Quenched free energy of a disordered helix–coil chain

In this Zimm–Bragg model each unit of an infinite polymer is coil or helix. A step adds a unit, with weight u if coil or v if helix, times x unless it is the first unit of a helix. Steps are independently of type A with (x, v) = (3, 4), B with (x, v) = (2, 1) or C with (x, v) = (1, 2), with probabilities 1/2, 1/4 and 1/4, and u = 1 throughout. Bound γ = lim ⟨ln Z⟩/N = −βf per step.

Bounds are rounded outwards (lower ones down, upper ones up), as are the least and greatest ratios below. Gaps come from the printed numbers.

The state is the last unit, coil or helix. From the old state (row) to the new (column), the transfer matrices are A = [3 4; 3 12], B = [2 1; 2 2] and C = [1 2; 1 2].

By Jensen, averaging Z itself bounds γ from above: (1/2)A + (1/4)B + (1/4)C = [9 11; 9 28]/4 has the characteristic polynomial 16λ² − 148λ + 153 and top eigenvalue (37 + √757)/8 ≈ 8.0642, so γ ≤ 2.0875. Multiplying each type's matrix by some c > 0 only adds ⟨ln c⟩ to γ, but can improve this annealed bound (Morita). Annealing shifts the types' frequencies to 0.813, 0.097 and 0.090, and c = (1, 4, 4) counters that. It gives [9 10; 9 20]/2, with eigenvalue (29 + √481)/4 ≈ 12.7329, and subtracting (1/4) ln 4 + (1/4) ln 4 leaves γ ≤ 1.8511. Such weights on runs of 2 and 3 steps give 1.849734 and 1.8497185. From below, ln Z is convex in the entries' logarithms, so each entry may be replaced by its geometric mean: [2.060 2.378; 2.060 4.899] has eigenvalue 6.1089, and γ ≥ 1.8097.

End the product of matrices with the column e = (1, 2), which doesn't change γ. A step M after the k steps W multiplies Z by a weighted mean of the ratios of WMe's components to We's, whatever came earlier. So the mean logarithms of the least and greatest ratio bound γ.
k = 0: Ae = (11, 27): 11 to 27/2; Be = (4, 6): 3 to 4; Ce = (5, 5): 5/2 to 5. So (1/2) ln 11 + (1/4) ln 3 + (1/4) ln(5/2) ≤ γ ≤ (1/2) ln(27/2) + (1/4) ln 4 + (1/4) ln 5, or 1.702 ≤ γ ≤ 2.051.
k = 1: AAe = (141, 357): 141/11 to 119/9; ABe = (36, 84): 28/9 to 36/11; ACe = (35, 75): 25/9 to 35/11; BAe = (49, 76): 49/4 to 38/3; BBe = (14, 20): 10/3 to 7/2; BCe = (15, 20): 10/3 to 15/4; CAe = (65, 65): 13; CBe = (16, 16): 16/5; CCe = (15, 15): 3. So 1.832 ≤ γ ≤ 1.879.
k = 2: AAAe = (1851, 4707): 617/47 to 13.185; AABe = (444, 1116): 372/119 to 148/47; AACe = (405, 1005): 335/119 to 135/47; ABAe = (451, 1059): 451/36 to 353/28; ABBe = (122, 282): 47/14 to 61/18; ABCe = (125, 285): 95/28 to 125/36; ACAe = (455, 975): 13; ACBe = (112, 240): 16/5; ACCe = (105, 225): 3; BAAe = (639, 996): 639/49 to 249/19; BABe = (156, 240): 60/19 to 156/49; BACe = (145, 220): 55/19 to 145/49; BBAe = (174, 250): 87/7 to 25/2; BBBe = (48, 68): 17/5 to 24/7; BBCe = (50, 70): 7/2 to 25/7; BCAe = (195, 260): 13; BCBe = (48, 64): 16/5; BCCe = (45, 60): 3; CAAe = (855, 855): 171/13; CABe = (204, 204): 204/65; CACe = (185, 185): 37/13; CBAe = (201, 201): 201/16; CBBe = (54, 54): 27/8; CBCe = (55, 55): 55/16; CCAe = (195, 195): 13; CCBe = (48, 48): 16/5; CCCe = (45, 45): 3. The unrounded ratios give 1.8477 ≤ γ ≤ 1.8533.

Gaps are relative to the plain annealed bound's excess over the last row's midpoint, 0.238.
k | sequences | γ ≥ | γ ≤ | gap | time
2 | 27 | 1.8477 | 1.8533 | 2.4% | <0.01 s
3 | 81 | 1.84947 | 1.85015 | 0.29% | <0.01 s
4 | 243 | 1.849689 | 1.849770 | 0.034% | <0.01 s
5 | 729 | 1.8497146 | 1.8497243 | 0.0041% | <0.01 s
6 | 2,187 | 1.8497177 | 1.8497189 | 0.00050% | 0.01 s
7 | 6,561 | 1.84971807 | 1.84971822 | 6.3×10⁻⁵% | 0.04 s

The periodic chain ABCA = [225 700; 513 1596] grows at 1.8768 per step, above γ. Long pure stretches, with eigenvalues (15 + √129)/2, 2 + √2 and 3, give 1.8709, above γ.